The Al–S spin correlation in AlS⁺ from energy bounds alone

AlS⁺ has a bond of 2.01 Å, with z pointing from Al to S. Ĥ is the Coulomb Hamiltonian of 8 electrons (20 more are frozen) in 8 orbitals: 7σ² 8σ² 3π⁴ of Hartree–Fock (RHF) in cc-pVTZ, and the 4 virtual combinations closest to the STO-3G space. Its rounded integrals define a finite-basis problem, not the continuum one. Energies are in mEh, with totals counted from E(RHF) = −639.129 Eh. The Fock levels are 7σ −1123 (85% on S), 8σ −680 (53% on Al), 3π −595 (87% on S), 9σ −268 (65% on Al), 4π −17 (87% on Al) and 10σ 280 (66% on Al). Percentages are uncertified weights of orbitals on atoms and, below, of vectors in excitations i → a of the RHF determinant (only the largest are listed).

ψ is the lowest of 492 ¹A₁ states (in C₂v), and A is the Al–S spin correlation, the scalar product of the valence spins on the two atoms. Operators are projected on these states. Atomic orbitals are the valence STO-3G functions, projected on the active orbitals and Löwdin-orthogonalized. Enclose ⟨A⟩ in ψ from the concavity of the lowest energy of Ĥ + λA, using a sharp floor under the second level and these trial states, found anew at each λ in fixed orbitals: configuration interaction with at most a given number of unpaired electrons, the seniority. Bounds are rounded outwards. Widths are taken from the printed bounds; other table entries, intermediate steps and diagnostics use unrounded values.

As exceptions, the worked example's bounds on ⟨A⟩, its δ, each λ* and ratios quoted in the text come from the printed numbers. The Ritz bound U is rounded up, and Temple's L down.

The RHF value is −0.743. A's spectrum lies between A₋ = −6 and A₊ = 0. With ψ as a trial state, the lowest ¹A₁ level of Ĥ + λ(A + 0.74) obeys E₀(λ) ≤ E₀(0) + λ(⟨A⟩ + 0.74). So ⟨A⟩ is enclosed by a Ritz bound U ≥ E₀(0) and Temple's L = E − σ²/(β − E) ≤ E₀(±λ), where E and σ are a trial state's mean energy and spread. β is the second level (at λ = 0, 63% 8σ → 9σ) rounded down, and is proved by an untimed Cholesky factorization after lifting the lowest state. λ is in mEh.

Seniority 4 (398 functions) has U = −66.59. At λ = 50, L = −86.177 − 48.202²/(117 + 86.177) ≈ −97.62, so ⟨A⟩ ≥ −0.74 + (−97.62 + 66.59)/50 ≈ −1.37. At λ = −50, L = −57.226 − 42.371²/(121 + 57.226) ≈ −67.30, so ⟨A⟩ ≤ −0.74 + (−66.59 + 67.30)/50 ≈ −0.72.
λ | E | σ | β | L | ⟨A⟩
−200 | −70.22 | 66.5 | 53 | −106.07 | ≤ −0.54
−100 | −55.87 | 48.3 | 99 | −70.95 | ≤ −0.69
−50 | −57.23 | 42.4 | 121 | −67.30 | ≤ −0.72
−20 | −61.75 | 40.9 | 133 | −70.34 | ≤ −0.55
−10 | −63.98 | 40.9 | 137 | −72.30 | ≤ −0.16
0 | −66.60 | 41.2 | 135 | −75.01 | –
10 | −69.62 | 41.8 | 132 | −78.29 | ≥ −1.91
20 | −73.08 | 42.8 | 129 | −82.13 | ≥ −1.52
50 | −86.18 | 48.2 | 117 | −97.62 | ≥ −1.37
100 | −118.17 | 66.9 | 86 | −140.12 | ≥ −1.48
200 | −225.18 | 144 | −30 | −330.84 | ≥ −2.07

Summed over excited states, the uncertified curvature −E₀″(0) is χ = 2×0.257²/203 (63% 8σ → 9σ) + 2×0.156²/234 (78% 3π² → 9σ²) + 2×0.662²/358 (40% 8σ² → 9σ²) + 2×0.242²/523 (37% 8σ 3π → 9σ 4π) + … ≈ 0.00427. If the uncertainty δ = U − L(0) = 8.42 and χ stayed constant, ±λ would give a width of 2δ/λ + χλ, which is least, 0.54, at λ* = √(16.84/0.00427) ≈ 63. Of the actual 0.65, rounding aside, about 60% comes from the errors of L, 34% from curvature and the rest from the error of U.

For each trial space, trying round λ in a range set by λ*, the excitation gap and A's spread, and with the width in units of 0.281, the distance from RHF's −0.743 to the uncertified true −1.024:
trial | dimension | ms each | δ | λ* | best λ tried | lower | upper | width
RHF | 1 | <0.1 | 450 | 460 | ±100 | A₋ | A₊ | 21
seniority 0 | 70 | 0.6 | 190 | 300 | ±100 | −4.4 | A₊ | 16
seniority 2 | 230 | 2 | 140 | 260 | 100, −200 | −3.8 | A₊ | 14
seniority 4 | 398 | 8 | 8.4 | 63 | ±50 | −1.37 | −0.72 | 2.3
seniority 6 | 478 | 13 | 0.58 | 16 | ±20 | −1.11 | −0.95 | 0.57

From seniority 4 to seniority 6, δ shrinks 14-fold and the width 4.1-fold. The RHF value, −0.743, is first excluded by seniority 6, and that proves that correlation in this space lowers ⟨A⟩ by 0.20 to 0.37. ⟨A⟩ is negative, as seniority 4 is the first to prove.

Varying Al–S, with new orbitals but λ kept near its best value above, seniority 6 gives:
Al–S | RHF value | β − U | δ | λ | lower | upper
1.70 Å | −0.94 | 207 | 1.0 | ±20 | −1.29 | −1.11
2.01 Å | −0.74 | 202 | 0.58 | ±20 | −1.11 | −0.95
2.40 Å | −0.38 | 90 | 0.37 | ±10 | −0.68 | −0.54
2.70 Å | −0.18 | 53 | 0.12 | ±10 | −0.278 | −0.225
3.20 Å | −0.04 | 49 | 0.0016 | ±10 | −0.0433 | −0.0401